Barta bounds for the even (1,0) level of charges 3 and −2 in a plane at R = 2

An electron in ℝ² has H = −½Δ − 3/r_A + 2/r_B in atomic units, with A and B fixed 2 apart. With ξ = (r_A+r_B)/2 and η = (r_B−r_A)/2, the even (1,0) state is f(ξ)g(η), where f has one node and g has no node. We enclose its energy E without any integral.

Bounds are rounded outwards (lower ones down, upper ones up). Gaps come from the printed bounds.

For E = −(1/2)p², 2r_Ar_B(H−E) acts on fg as the sum of
X = −(ξ²−1)∂² − ξ∂ + p²(ξ²−1) − 2ξ and Y = −(1−η²)∂² + η∂ + p²(1−η²) − 10η.
X's second eigenvalue α and Y's lowest β grow with p and cancel at this level, so α + β ≥ 0 at some p proves E ≥ −(1/2)p². Barta's inequality, applied between the nodes, keeps them within the ranges of Xf/f and Yg/g for trial functions with the right numbers of nodes. These ratios have poles unless Xf and Yg vanish at the nodes.

From below, take p = 1.605, t = (ξ−1)/(ξ+1) in [0,1), and f = (ξ+1)^(0.124) e^(−1.605ξ)h(t). Then Xf/f has the term (3.21×0.624 − 2)ξ ≥ 0.00304, and the rest is −0.4600 + 0.0466t − [t(1−t)²h″ + (0.5 − 8.172t + 1.252t²)h′]/h. Put h = (t−0.0633)exp(∫v dt) with v = ℓ + (t−0.0633)(0.041), where ℓ ≈ 0.1105 has the least degree that makes Xf vanish at 0.0633. That makes the rest
7.3849 − 0.0511t + 0.2395t² − 0.1700t³ − 0.0055t⁴ − 0.0017t⁵,
whose turning and end values are 7.3849 at t = 0, 7.3819 at 0.12, 7.4076 at 0.78 and 7.3962 at 1. Adding the ξ term's 0.00304, α ≥ 7.384.
Put g = exp(∫v dη) with v = 3.23 − 0.812η + 0.204η². Then Yg/g = 2.5760 − 10η − 2.5760η² − (1−η²)(9.6209 − 4.8375η + 1.9772η² − 0.3313η³ + 0.0416η⁴) + η(3.23 − 0.812η + 0.204η²)
= −7.0449 − 1.9325η + 4.2557η² − 4.3022η³ + 1.9356η⁴ − 0.3313η⁵ + 0.0416η⁶,
whose turning and end values are 5.7540 at η = −1, −7.3746 at 0.57, −7.3740 at 0.71, −7.3781 at 0.98 and −7.3780 at 1. So β ≥ −7.379, α + β ≥ 0.005, and E ≥ −(1/2)(1.605)² ≥ −1.2881. Here and below, coefficients are shown rounded, but each step and value uses the exact ones.

From above, take p = 1.55, and f = (ξ+1)^(0.14) e^(−1.55ξ)h(t). Then Xf/f has the term (3.1×0.64 − 2)ξ ≤ −0.016, and the rest is −0.504 + 0.050t − [t(1−t)²h″ + (0.5 − 7.92t + 1.22t²)h′]/h. Put h = (t−0.065)exp(∫v dt) with v = ℓ + (t−0.065)(0.03), where ℓ ≈ 0.085 has the least degree that makes Xf vanish at 0.065. That makes the rest
7.147 − 0.296t + 0.155t² − 0.124t³ − 0.003t⁴ − 0.0009t⁵,
which runs from 7.147 at t = 0 to 6.878 at 1. Adding the ξ term's −0.016, α ≤ 7.14.
Put g = exp(∫v dη) with v = 6.5 − 7.27η + 3.5η². Then Yg/g = 2.403 − 10η − 2.403η² − (1−η²)(34.98 − 87.51η + 98.353η² − 50.89η³ + 12.25η⁴) + η(6.5 − 7.27η + 3.5η²)
= −32.578 + 84.01η − 73.045η² − 33.12η³ + 86.103η⁴ − 50.89η⁵ + 12.25η⁶,
whose turning and end values are −7.270 at η = −1, −86.841 at −0.63, −7.271 at 0.78, −7.334 at 0.93 and −7.270 at 1. So β ≤ −7.27, α + β ≤ −0.13, and E ≤ −(1/2)(1.55)² ≤ −1.201.

At p = 1.605, α's floor 7.384 becomes 2.05 with the node 0.0633 at 0.0533, 5.99 with the node 0.0633 at 0.0733 and 7.15 without the coefficient 0.041. At p = 1.605, β's floor −7.379 becomes −10.61 without the coefficient 3.23, −9.67 without the coefficient −0.812 and −7.59 without the coefficient 0.204. Without (ξ+1)^(0.124), Xf/f would fall like −0.395ξ and give no bound.

Tuning p, the nodes and the polynomials in the two exponents, of the listed degrees in t and η, gives these bounds on E. It starts from a fit to the finite-difference results below. The slack is how far the floors lie under α and β at the true p.
degrees | lower | upper | gap/(−E) | slack under α, β | time
1, 0 | −2.16 | none | – | 0.06, 3 | 60 ms
1, 1 | −1.32 | −0.16 | 90% | 0.06, 0.08 | 80 ms
2, 2 | −1.29 | −1.06 | 18% | 0.003, 0.01 | 70 ms
2, 3 | −1.286 | −1.250 | 2.8% | 0.003, 0.002 | 70 ms
3, 4 | −1.2845 | −1.2775 | 0.55% | 0.0001, 0.0005 | 80 ms
4, 6 | −1.28431 | −1.28365 | 0.051% | 1×10⁻⁵, 5×10⁻⁵ | 0.1 s
5, 8 | −1.284300 | −1.284231 | 0.0054% | <10⁻⁶, 5×10⁻⁵ | 0.1 s

Finite differences, uncertified, give E ≈ −1.28429 and α = −β ≈ 7.377, with f vanishing at t ≈ 0.063. At degree 3, the best Yg/g touches its floor at 0.55 (weight 0.12) and 0.95 (weight 0.88), the weights being the Lagrange multipliers of the search for the highest floor. As a distribution these have ⟨η⟩ = 0.90 and ⟨η²⟩ = 0.83, against the true 0.90 and 0.84.